The ground-state spin of Cr₇ as a pair of butterflies sharing a body site

All 7 sites are Cr³⁺ (s = 3/2). H = Σ J Sᵢ·Sⱼ over 10 bonds (model values, cm⁻¹):
J = 20 on 1–2, 2–3
J = 12 on 1–4, 1–5, 3–6, 3–7
J = 8 on 2–4, 2–5, 2–6, 2–7
Without diagonalizing, which total spin from 1/2 to 21/2 has the least energy E(S)? M is the total Sᶻ.

Bounds are rounded outwards (lower ones down, upper ones up). Differences and the percentage come from the printed bounds.

Lieb–Mattis fails on the loop 1–2–4–1, with its 3 antiferromagnetic bonds. A best collinear state turns 2, 4, 5, 6, 7 down and frustrates 2–4, 2–5, 2–6, 2–7, for an energy −270 + 2×72 = −126 and |M| = 9/2.

S(A) sums the spins on the sites A, and a ⊗ b → c gives the sizes of two spins and of their sum. In a coupled state Sᵢ acts as gᵢS(A) (projection theorem), with g = 1 at first. Joining A to B adds the energy K times the product S(A)·S(B), where K = Σ J gᵢgⱼ over the bonds between them:
  Align S(1,3) to 3: g = 1/2.
  Align S(4,5,6,7) to 6: g = 1/4.
  S(1,3) with S₂, 3 ⊗ 3/2 → 5/2: product (8.75 − 12 − 3.75)/2 = −3.5, K = 2×20×(1/2) = 20, energy −70; g scales by (12 − 3.5)/8.75 = 34/35 and 1/35.
  S(1,2,3) with S(4,5,6,7), 5/2 ⊗ 6 → 7/2: product (15.75 − 8.75 − 42)/2 = −17.5, K = 4×12×(1/4)×(17/35) + 4×8×(1/35)×(1/4) = 212/35, energy −106.
So min E ≤ −70 − 106 = −176, with S = 7/2. A matrix-product state certifies E(7/2) ≤ −188.32. Any sector with a lower bound above that is out.

Split H − 43.2M into solvable pieces, whose minima add up to a lower bound. M′ is a piece's own M:
  4.8 S₁·S(4,5) − 21.6M′ is least at 3/2 ⊗ 3 → 7/2: 4.8×0 − 21.6×(7/2) = −75.6; likewise S₃·S(6,7)
  2.4 S₂·S(1,3) is least at 3/2 ⊗ 3 → 3/2: 2.4×(−6) = −14.4
  0.8 S₂·S(1,3,4) is least at 3/2 ⊗ 9/2 → 3: 0.8×(−8.25) = −6.6; likewise S₂·S(1,3,5), S₂·S(1,3,6) and S₂·S(1,3,7)
  3.6 S(1,2,4)² − 10.8M′ is least at spin 1/2: 3.6×0.75 − 10.8×(1/2) = −2.7; likewise S(1,2,5)², S(2,3,6)² and S(2,3,7)²
Bonds in several pieces get their full J: 2×7.2 + 2.4 + 4×0.8 = 20 on 1–2; 7.2 + 4.8 = 12 on 1–4; 7.2 + 0.8 = 8 on 2–4 (and bonds equivalent by symmetry). The pieces' fields total 21.6 + 2×10.8 = 43.2 on 1, 3; 4×10.8 = 43.2 on 2; 21.6 + 10.8 = 32.4 on 4, 5, 6, 7. The field missing on single spins costs at most 4×10.8×(3/2) = 64.8. Subtract the squares' s(s+1) terms, 162. The sum is −2×75.6 − 14.4 − 4×6.6 − 4×2.7 − 64.8 − 162 = −429.6, so at M = S, E(S) ≥ −429.6 + 43.2S. That reaches −188.32 at S ≈ 5.59, and excludes S ≥ 13/2.

A moment bound minimizes ⟨H⟩ requiring only ⟨O†O⟩ ≥ 0 for spin polynomials O of a given degree (at degree 3, scalars and vectors on connected sites), and that S² acts as S(S+1) in the moments used. Optimality adds two facts about a sector's lowest state: ⟨[H, Sᵢ·Sⱼ×Sₖ]⟩ = 0, and ⟨[O, [H, O]]⟩ ≥ 0 for O = Σ c Sᵢ·Sⱼ. Certified bounds on E(S) (costs are for S = 7/2), with a dash where one wasn't run:
S | multiplets | degree 1 (7 moments, <0.1 s) ≥ | degree 2 (61, <0.1 s) ≥ | + optimality (61, 0.1 s) ≥ | + degree 3 (219, 0.6 s) ≥ | trial ≤
1/2 | 210 | −234.49 | −191.60 | −191.21 | −188.74 | −187.52
3/2 | 364 | −234.51 | −193.63 | −192.99 | −189.45 | −187.34
5/2 | 426 | −234.51 | −194.49 | −193.59 | −189.23 | −186.86
7/2 | 400 | −234.51 | −193.55 | −192.57 | −189.21 | −188.32
9/2 | 315 | −233.93 | −184.02 | −183.85 | −181.64 | −181.25
11/2 | 210 | −220.14 | −155.64 | – | – | –
At S = 1/2 the degree 3 minimization didn't converge, so that bound holds but may be needlessly low.
The spins not listed are already excluded.

Degree 1 removes none; degree 2 removes S = 9/2 and 11/2; optimality removes none; degree 3 removes none. E(7/2) is enclosed to 0.89 cm⁻¹ (0.47% of 188.32). The bounds don't decide among S = 1/2 to 7/2. The trial energy for S = 1/2 is 0.8 cm⁻¹ above that for 7/2, and E(1/2) is enclosed to 1.22. The collinear 9/2 is ruled out.

Uncertified mean ⟨Sᶻᵢ⟩ at M = S = 7/2 in the last relaxation (trial state in brackets): −0.62 (−0.67) on {1,3}, −0.22 (−0.30) on {2}, 1.24 (1.28) on {4,5,6,7}. Over all sites they add up to M, apart from rounding.